The spin of five strongly repelling electrons on a triangular prism

The six sites have one orbital each, and the nine bonds are 1–2–3, 4–5–6, 1–3, 1–4, 2–5, 3–6 and 4–6. The Hamiltonian is H = −t Σ hᵢⱼ + U Σ nᵢ↑nᵢ↓, where hᵢⱼ = Σσ (c†ᵢσ cⱼσ + h.c.) hops along a bond. Here t = 1, so energies are in units of t.

This finite Hubbard model holds five electrons, and E(S) is its lowest energy with total spin S. Which spin does the ground state have at large U, and from which U on can that be proved?

Each U that suffices for the proof is rounded up, as are bounds marked ≤. Ratios come from the printed numbers.

The one-electron levels are −3, −1, 0 (twice) and 2 (twice). The fully polarized state fills the lowest five, for an energy of −2.0000 at any U. There is one hole, and the product of the matrix elements −t is negative around the loop through sites 1, 2 and 3, so Nagaoka's sign condition fails. Let T be the hopping, P project on states with no doubly occupied site, and Q = 1 − P. At U = ∞ only PTP is left.

S | multiplets in P | in Q | lowest of T | lowest of PTP
1/2 | 30 | 180 | −8.0000 | −2.7321
3/2 | 24 | 60 | −7.0000 | −2.6180
5/2 | 6 | 0 | −2.0000 | −2.0000

The doublet wins at U = ∞, and since that state feels no repulsion, its energy E* ≈ −2.7321 is an upper bound at every U. For another spin, let γ be the height of PTP above E*, and κ the depth of T below E*, so that Q(H − E*)Q ≥ U − κ. With B = QTP, the Schur complement shows that this spin lies above E* once U > κ + ‖B(PTP − E*)⁻¹B†‖, and more crudely once U > κ + ‖B‖²/γ. For S = 3/2 the crude value is about 4.2679 + 13.00/0.1141. Keeping all of QHQ gives the exact U at which the spin passes E*. Each value is rounded up and verified (<0.01 s in all), and covers every larger U. S = 5/2 has no states in Q, and stays above E*.

S | κ | γ | ‖B‖² | U that suffices: crude | with the resolvent | with all of QHQ
3/2 | 4.2679 | 0.1141 | 13.00 | 119 | 116 | 111

So the ground state is a doublet for every U ≥ 111. The crude test asks for 1.07 times that, and the resolvent for 1.05 times. The doublet's own energy is lower at finite U, and an upper bound found at one U holds for all smaller U. Using it in place of E* extends the proof a step at a time.

from U | E(1/2) ≤ | first other spin to reach it | proved down to U
111 | −2.8650 | 3/2 | 50.9
50.9 | −3.0219 | 3/2 | 30.9
30.9 | −3.2073 | 3/2 | 21
21 | −3.4241 | 3/2 | 15.2
15.2 | −3.6710 | 3/2 | 11.4
11.4 | −3.9494 | 3/2 | 8.73
8.73 | −4.2591 | 3/2 | 6.79
6.79 | −4.5923 | 3/2 | 5.31

Together these prove S = 1/2 for all U ≥ 5.31, where we stop. Uncertified values of E(S) − E*, for the spins that depend on U, are:

U | S = 1/2 | S = 3/2
5 | −2.306 | −1.941
10 | −1.363 | −1.067
20 | −0.725 | −0.503
50 | −0.295 | −0.137
100 | −0.148 | −0.012
200 | −0.074 | 0.051
500 | −0.029 | 0.089

Other electron numbers N < 6 go the same way.

N | E* | other S | κ | γ | ‖B‖² | U with the resolvent | with all of QHQ
2 | −4.9624 (S = 0) | 1 | −0.9624 | 0.9624 | 0.00 | 0 | 0
3 | −4.7664 (S = 1/2) | 3/2 | −0.7664 | 0.7664 | 0.00 | 0 | 0
4 | −4.1519 (S = 0) | 1 | 2.8481 | 0.0817 | 13.84 | 116 | 112
4 | the same | 2 | −0.1519 | 0.1519 | 0.00 | 0 | 0